Ground-state bootstrap of a triangle of double wells

On the whole of ℝ³, with ħ = 1, H = 0.25p_x² + 0.5p_y² + 0.5p_z² + V and
  V = −2(x² + y² + z²) + (x⁴ + y⁴ + z⁴) + [(x² − y²)² + (x² − z²)² + (y² − z²)²].
Bound the ground energy E₀ on both sides.

Bounds, including derived ones, are rounded outwards (lower ones down, upper ones up). Widths, growth factors and percentages come from the printed numbers, and keep two significant digits.

Expanded, V = 3x⁴ − 2x²y² − 2x²z² + 3y⁴ − 2y²z² + 3z⁴ − 2x² − 2y² − 2z². The ground state is invariant under z → −z, y → −y, x → −x and (y, z) → (z, y). The partial derivatives of V are
  V_x = 12x³ − 4xy² − 4xz² − 4x
  V_y = −4x²y + 12y³ − 4yz² − 4y
  V_z = −4x²z − 4y²z + 12z³ − 4z
Stationarity, ⟨[H, O]⟩ = 0, gives
  O = xp_x: ⟨p_x²⟩ = 24⟨x⁴⟩ − 8⟨x²y²⟩ − 8⟨x²z²⟩ − 8⟨x²⟩
  O = yp_y: ⟨p_y²⟩ = −4⟨x²y²⟩ + 12⟨y⁴⟩ − 4⟨y²z²⟩ − 4⟨y²⟩
So E₀ = ⟨ε⟩, with ε = 9x⁴ − 6x²y² − 6x²z² + 9y⁴ − 6y²z² + 9z⁴ − 4x² − 4y² − 4z².

Every state has ⟨O†O⟩ ≥ 0, and the ground state also has ⟨O†[H, O]⟩ ≥ 0, as O cannot lower its energy. For O = ∂_x + W, with a polynomial W, these are ⟨P⟩ ≥ 0 and ⟨N⟩ ≥ 0, where
  P = 2xV_x + W² − W_x, N = ½V_xx − 2WV_x + 0.25W_x² + 0.5W_y² + 0.5W_z², and likewise in the other variables, with their own ⟨p²⟩ from above as the first term of P.

From below:
  O = ∂_x + 0.5x: P₁ = 24x⁴ − 8x²y² − 8x²z² − 7.75x² − 0.5
  O = ∂_y + 0.5y: P₂ = −4x²y² + 12y⁴ − 4y²z² − 3.75y² − 0.5
  O = ∂_z + 0.5z: P₃ = −4x²z² − 4y²z² + 12z⁴ − 3.75z² − 0.5
  ε − 0.25P₁ − 0.5P₂ − 0.5P₃ = 3x⁴ − 2x²y² − 2x²z² + 3y⁴ − 2y²z² + 3z⁴ − 2.0625x² − 2.125y² − 2.125z² + 0.625
This equals −2.8 + vᵀGv, where the positive pivots of G's Gaussian elimination show that it is a sum of squares:
  v = (z², y², x², 1), G = [3, −1, −1, −1.0625; −1, 3, −1, −1.0625; −1, −1, 3, −1.03125; −1.0625, −1.0625, −1.03125, 3.425], pivots ≈ 3.0, 2.7, 2.0, 0.10
Hence E₀ ≥ −2.8.

From above:
  O = ∂_x + 5.3x: N₄ = −127.2x⁴ + 42.4x²y² + 42.4x²z² + 60.4x² − 2y² − 2z² + 5.0225
  O = ∂_y + 5.2y: N₅ = 41.6x²y² − 124.8y⁴ + 41.6y²z² − 2x² + 59.6y² − 2z² + 11.52
  O = ∂_z + 5.2z: N₆ = 41.6x²z² + 41.6y²z² − 124.8z⁴ − 2x² − 2y² + 59.6z² + 11.52
  −ε − 0.071N₄ − 0.073N₅ − 0.073N₆ = 0.0312x⁴ − 0.0472x²y² − 0.0472x²z² + 0.1104y⁴ − 0.0736y²z² + 0.1104z⁴ + 0.0036x² − 0.0628y² − 0.0628z² − 2.0385175
This equals −2.13 + vᵀGv:
  v = (z², y², x², 1), G = [0.1104, −0.0368, −0.0236, −0.0314; −0.0368, 0.1104, −0.0236, −0.0314; −0.0236, −0.0236, 0.0312, 0.0018; −0.0314, −0.0314, 0.0018, 0.0914825], pivots ≈ 0.11, 0.098, 0.016, 0.044
Hence E₀ ≤ 2.13.

Give weight 1 to x, y and z and weight 2 to each momentum. Both conditions, for all O up to a total weight, and stationarity, for products of two such O, form a semidefinite program in the moments. Its least and greatest ⟨H⟩ bound E₀, and its duals are checked exactly. The width between the bounds is relative to the zero-point energy, E₀ − min V ≈ 3.73.

constraints | free moments | lower | upper | width | seconds
⟨V⟩ with position moments only | 6 | −3.0001 | none | — | 0.04
weight 2, without ⟨O†[H, O]⟩ ≥ 0 | 6 | −2.70 | none | — | 0.05
weight 2 (13 operators) | 6 | −2.70 | 2.04 | 1.3 | 0.09
weight 3 (32 operators) | 14 | 0.61 | 1.71 | 0.29 | 0.2
weight 4 (71 operators) | 27 | 0.7216 | 1.00 | 0.075 | 0.5
weight 5 (140 operators) | 49 | 0.72659 | 0.7347 | 0.0022 | 1
weight 6 (259 operators) | 81 | 0.726919 | 0.72708 | 4.3×10⁻⁵ | 6
weight 7 (448 operators) | 131 | 0.7269304 | 0.72693254 | 5.7×10⁻⁷ | 35

Trial states give E₀ ≤ 0.768 (Hartree product) and E₀ ≤ 0.7269318 (24 oscillator states a variable). The bootstrap's upper bound passes the first at weight 5.

With constraints left out at weight 5, each bound's distance from the opposite end of the best interval, [0.7269304, 0.7269318], grows by the factor in brackets:

restriction | lower | upper
no product of two momenta | 0.7235 (×10) | 1.10 (×48)
⟨O†O⟩ only without momenta | 0.675 (×150) | 0.91 (×24)
⟨O†[H, O]⟩ ≥ 0 only to weight 4, stationarity kept | 0.7216 (×16) | 1.00 (×35)
no O of weight 5 acts on x | 0.7235 (×10) | 0.86 (×17)
no O of weight 5 acts on y or z | 0.7217 (×15) | 0.92 (×25)

The same constraints bound other means. The further columns are uncertified.

mean of | certified at weight 5 | a loose optimum at weight 2, without ⟨O†[H, O]⟩ ≥ 0 | Hartree product state
x² | [0.3379, 0.3415] | 1.04 | 0.32
y² | [0.3469, 0.3487] | 1.05 | 0.33
x²y² | [0.1341, 0.1368] | 1.09 | 0.11
y²z² | [0.1366, 0.1389] | 1.10 | 0.11
x⁴ | [0.2474, 0.2514] | 1.09 | 0.22
p_x² | [1.088, 1.116] | 0.24 | 1.09

The covariance of x² and y² is in [0.0150, 0.0196], so they are correlated. O = x − 0.23x³ + 0.04xy² + 0.04xz² has zero mean, ⟨O[H, O]⟩ ≤ 0.1743 and ⟨O²⟩ ≥ 0.2554, so E₁ − E₀ ≤ 0.683 (diagonalization gives 0.667). A Gaussian with variances 0.23, 0.27 and 0.27 gives E₀ ≤ 1.052, above the best upper bound by 8.7% of the zero-point energy.